Completing the square for a linear-plus-quadratic potential in two dimensions

(a) A particle in two dimensions has H = −∇² + V with V = r²/4 − 9r (ħ²/2m = 1). E₀ is its lowest energy with angular momentum ℓ = 2. Bound E₀ from below by factorizing H, and from above by a trial state.
(b) As in (a), with V = 2r² − 9r.
(c) As in (a), with V = 9r² − 9r.

Bounds are rounded outwards (lower ones down, upper ones up). Gaps, and the percentages by which bounds miss, come from the rounded numbers as printed.

(a) Writing ψ = r²e^(2iθ)f(r) makes f a radial function in 6 dimensions, with ∇²f = f″ + 5f′/r and weight r⁵.

For real W(r), integrating ‖f′ + Wf‖² by parts gives H = A†A + U, with A = d/dr + W and U = V + div W − W², where div W = W′ + 5W/r (it is enough to treat f that vanish near r = 0). As A†A ≥ 0, E₀ ≥ inf U, and a number lies under U if the difference can be written with no negative term.

With W = ar, U = (1/4 − a²)r² − 9r + 6a, and inf U is largest near a = 0.00927. For W = r/50,
  div W = 3/25 and W² = r²/2500
  U = 156r²/625 − 9r + 3/25
  U + 4051/50 = 156r²/625 − 9r + 4057/50 = (156/625)(r − 1875/104)² + 53/5200 ≥ 0
so E₀ ≥ −4051/50 = −81.02.

With W = kr + b + a/r, U = (1/4 − k²)r² − (2bk + 9)r − 2ak − b² + 6k + (5b − 2ab)/r + (4a − a²)/r², and inf U is largest near a = 2.45, b = −9.00 and k = 0.500. For W = r/2 − 9 + 99/(40r),
  div W = 3 − 45/r + 99/(10r²) and W² = r²/4 − 9r + 3339/40 − 891/(20r) + 9801/(1600r²)
  U = −3219/40 − 9/(20r) + 6039/(1600r²)
  r²(U + 7083/88) = 3r²/220 − 9r/20 + 6039/1600 = (3/220)(r − 33/2)² + 99/1600 ≥ 0
so E₀ ≥ −7083/88 > −80.4887.

Upper bound. The mean energy of any trial state is at least E₀. Take f = φ = r^(119/2) e^(−7r/2), so that f′/φ = 119/(2r) − 7/2. Averaging over the normalized φ², ⟨rⁿ⁺¹⟩/⟨rⁿ⟩ = (n + 125)/7, so ⟨1/r²⟩ = 49/15252, ⟨1/r⟩ = 7/124, ⟨r⟩ = 125/7 and ⟨r²⟩ = 2250/7. Then
  kinetic = ⟨49/4 − 833/(2r) + 14161/(4r²)⟩ = 49/4 − 5831/248 + 693889/61008 = 6811/61008
  potential = ⟨r²/4 − 9r⟩ = 1125/14 − 1125/7 = −1125/14
and E₀ ≤ 6811/61008 − 1125/14 < −80.2455.

So −80.4887 ≤ E₀ ≤ −80.2455, a gap of 48% of the height above the bottom of the well (0.512). Numerically (uncertified) E₀ ≈ −80.48832. On the same scale the lower bounds −81.0200 and −80.4887 miss it by 104% and 0.074%, and the upper by 47%. In the numerical state, and for the last W, ⟨A†A⟩ makes up under 1% of E₀ + 7083/88 and ⟨U + 7083/88⟩ the rest.

(b) With W = ar, U = (2 − a²)r² − 9r + 6a, and inf U is largest near a = 0.469. For W = r/2,
  div W = 3 and W² = r²/4
  U = 7r²/4 − 9r + 3
  U + 60/7 = 7r²/4 − 9r + 81/7 = (7/4)(r − 18/7)² ≥ 0
so E₀ ≥ −60/7 > −8.58.

Upper bound. The state f = e^(−a²r²/2) has ⟨rⁿ⁺²⟩/⟨rⁿ⟩ = (n + 6)/(2a²) and ⟨r⟩ = 15√π/(16a), and kinetic energy 3a². So ⟨H⟩ = 3a² + 6/a² − 135√π/(16a), which has a minimum near a = 0.704, and a = 2/3 gives E₀ ≤ 4/3 + 27/2 − 405√π/32 = 89/6 − 405√π/32 < −7.59.

A more flexible state does better. Take f = (1 − r/6)φ with φ = r⁵ e^(−3r), so that f′/φ = r/2 − 4 + 5/r. Averaging over the normalized φ², ⟨rⁿ⁺¹⟩/⟨rⁿ⟩ = (n + 16)/6, so ⟨1/r²⟩ = 6/35, ⟨1/r⟩ = 2/5, ⟨r⟩ = 8/3, ⟨r²⟩ = 68/9, ⟨r³⟩ = 68/3 and ⟨r⁴⟩ = 646/9. Then
  norm = ⟨r²/36 − r/3 + 1⟩ = 17/81 − 8/9 + 1 = 26/81
  kinetic = ⟨r²/4 − 4r + 21 − 40/r + 25/r²⟩ = 17/9 − 32/3 + 21 − 16 + 30/7 = 32/63
  potential = ⟨r⁴/18 − 11r³/12 + 5r² − 9r⟩ = 323/81 − 187/9 + 340/9 − 24 = −244/81
and E₀ ≤ (32/63 − 244/81)/(26/81) = −710/91 < −7.80.

So −8.58 ≤ E₀ ≤ −7.80, a gap of 34% of the height above the bottom of the well (2.27). Numerically (uncertified) E₀ ≈ −7.860. On the same scale the lower bound misses it by 32%, and the upper bounds −7.59 and −7.80 by 12% and 2.6%. In the numerical state, ⟨A†A⟩ makes up 20% of E₀ + 60/7 and ⟨U + 60/7⟩ the other 80%.

(c) With W = ar, U = (9 − a²)r² − 9r + 6a, and inf U is largest near a = 2.26. For W = 7r/3,
  div W = 14 and W² = 49r²/9
  U = 32r²/9 − 9r + 14
  U − 83/10 = 32r²/9 − 9r + 57/10 = (32/9)(r − 81/64)² + 3/640 ≥ 0
so E₀ ≥ 83/10 = 8.3.

Upper bound. The state f = e^(−a²r²/2) has ⟨rⁿ⁺²⟩/⟨rⁿ⟩ = (n + 6)/(2a²) and ⟨r⟩ = 15√π/(16a), and kinetic energy 3a². So ⟨H⟩ = 3a² + 27/a² − 135√π/(16a), which has a minimum near a = 1.51, and a = 3/2 gives E₀ ≤ 27/4 + 12 − 45√π/8 = 75/4 − 45√π/8 < 8.78.

So 8.30 ≤ E₀ ≤ 8.78, a gap of 4.4% of the height above the bottom of the well (11.0). Numerically (uncertified) E₀ ≈ 8.763. On the same scale the lower bound misses it by 4.2%, and the upper by 0.15%. In the numerical state, ⟨A†A⟩ makes up 4% of E₀ − 83/10 and ⟨U − 83/10⟩ the other 96%.